Lowest level of a dodecomino with free and attractive walls

· A · · ·
B C D E ·
· · F G ·
H I J K L

In the union of these 12 unit squares, a particle has the energy ∫|∇ψ|² + ∮αψ², so that ∂ψ/∂n + αψ = 0 on the boundary. Here α = −1 along the left of A and the top of DE; and α = 0 (free, or Neumann) on every other wall. Bound the lowest eigenvalue λ, in the continuum. Which shared edges matter most to the lower bound?

Bounds are rounded outwards (lower ones down, upper ones up). Gaps and losses come from the printed bounds.

A constant ψ gives λ ≤ (−1×3)/12 = −1/4. Along a straight run of squares, the energy per unit probability is at least the lowest level of an interval with the same length and end coefficients.

direction | runs | length | α at the ends | level ≥
along x | A | 1 | −1, 0 | −1.440
along x | BCDE | 4 | 0, 0 | 0
along x | FG | 2 | 0, 0 | 0
along x | HIJKL | 5 | 0, 0 | 0
along y | AC | 2 | 0, 0 | 0
along y | B, H, I, L | 1 | 0, 0 | 0
along y | DFJ, EGK | 3 | −1, 0 | −1.010

No square's two runs are cheaper than A's, so slicing gives λ ≥ −1.44.

From above, try a piecewise bilinear ψ with these corner values:

 · 14  7  ·  ·  ·
 4  7  9 17 19  ·
 5  5  6  6  7  ·
 1  1  2  3  2  1
 1  1  1  2  1  1

Summed over A to L, ∫|∇ψ|² = (156 + 24 + 52 + 454 + 808 + 76 + 100 + 0 + 4 + 12 + 12 + 4)/6 = 851/3 and ∫ψ² = (3138 + 1002 + 1666 + 3460 + 5806 + 688 + 778 + 36 + 58 + 150 + 150 + 58)/36 = 8495/18. The integral of ψ² is 613 where α = −1. So λ ≤ −5928/8495 ≤ −0.6978.

Hersch's method gives each shared edge its own number p, and adds p∫ψ² over that edge to the energy on one side and −p∫ψ² on the other, which changes nothing in total. Each square then separates into intervals with these Robin coefficients at their ends (α at walls), and λ is at least the lowest square's level. The table gives each interval's two coefficients and its ground state, with rounded constants and coordinates measured within the square, and adds up the exact levels, each rounded down.

square | x ends: ground state | y ends: ground state | level ≥
A | (−1, 0): cosh(1.20(1−x)) | (0.71, 0): cos(0.755(1−y)) | −1.440 + 0.569 = −0.871
B | (0, −0.68): cosh(0.930x) | (0, 0): 1 | −0.866
C | (0.68, −0.37): sin(0.230x + 0.33) | (0, −0.71): cosh(0.956y) | 0.052 − 0.915 = −0.863
D | (0.37, −0.14): cos(0.407x − 0.74) | (0.89, −1): cosh(1.02y + 1.4) | 0.165 − 1.036 = −0.871
E | (0.14, 0): cos(0.366(1−x)) | (0.99, −1): cosh(1.00y + 2.6) | 0.133 − 1.004 = −0.871
F | (0, −0.12): cosh(0.353x) | (1.02, −0.89): sinh(0.864y + 1.2) | −0.125 − 0.747 = −0.872
G | (0.12, 0): cos(0.340(1−x)) | (1.02, −0.99): sinh(0.985y + 2.0) | 0.115 − 0.971 = −0.856
H | (0, −0.68): cosh(0.930x) | (0, 0): 1 | −0.866
I | (0.68, −0.88): cosh(0.923x + 0.94) | (0, 0): 1 | −0.853
J | (0.88, −0.05): cos(0.781x − 0.84) | (0, −1.02): cosh(1.22y) | 0.609 − 1.480 = −0.871
K | (0.05, 0.68): cos(0.781x − 0.064) | (0, −1.02): cosh(1.22y) | 0.609 − 1.480 = −0.871
L | (−0.68, 0): cosh(0.930(1−x)) | (0, 0): 1 | −0.866

Hence λ ≥ −0.872, set by F. Subdividing tightens this. Each row below uses the optimal p on its grid for the lower bound, and Rayleigh–Ritz with piecewise biquadratic functions for the upper one. Graded parts grow as 1:3:5:… from both ends.

parts per side | numbers p | functions | lower | upper | gap/(−upper) | time
1 | 13 | 71 | −0.869 | −0.801 | 8.5% | 10 ms
2 equal | 74 | 237 | −0.836 | −0.810 | 3.2% | 30 ms
4 graded | 340 | 857 | −0.8217 | −0.8145 | 0.88% | 50 ms
8 graded | 1448 | 3249 | −0.8172 | −0.8152 | 0.25% | 0.2 s
16 graded | 5968 | 12641 | −0.81587 | −0.81538 | 0.060% | 0.7 s

The undivided squares give −0.8682 with optimal p. Here one edge at a time is held at p = 0, a plain Neumann cut, and the others are re-optimized.

edge | size of its best p | λ ≥ | loss
A–C | 0.71 | −1.4393 | 0.5711
E–G | 1.00 | −1.0225 | 0.1543
C–D | 0.37 | −0.9963 | 0.1281
D–F | 0.89 | −0.9434 | 0.0752
B–C | 0.68 | −0.9331 | 0.0649
D–E | 0.14 | −0.9206 | 0.0524
G–K | 1.02 | −0.8857 | 0.0175
F–J | 1.02 | −0.8841 | 0.0159
I–J | 0.89 | −0.8729 | 0.0047
K–L | 0.68 | −0.8723 | 0.0041
H–I | 0.68 | −0.8689 | 0.0007
F–G | 0.12 | −0.8688 | 0.0006
J–K | 0.05 | −0.8682 | <0.0001

The largest p, 1.02 at F–J (tied with one other), isn't the most needed: its two squares hold 4.1% of the best trial state, and those of A–C hold 35%.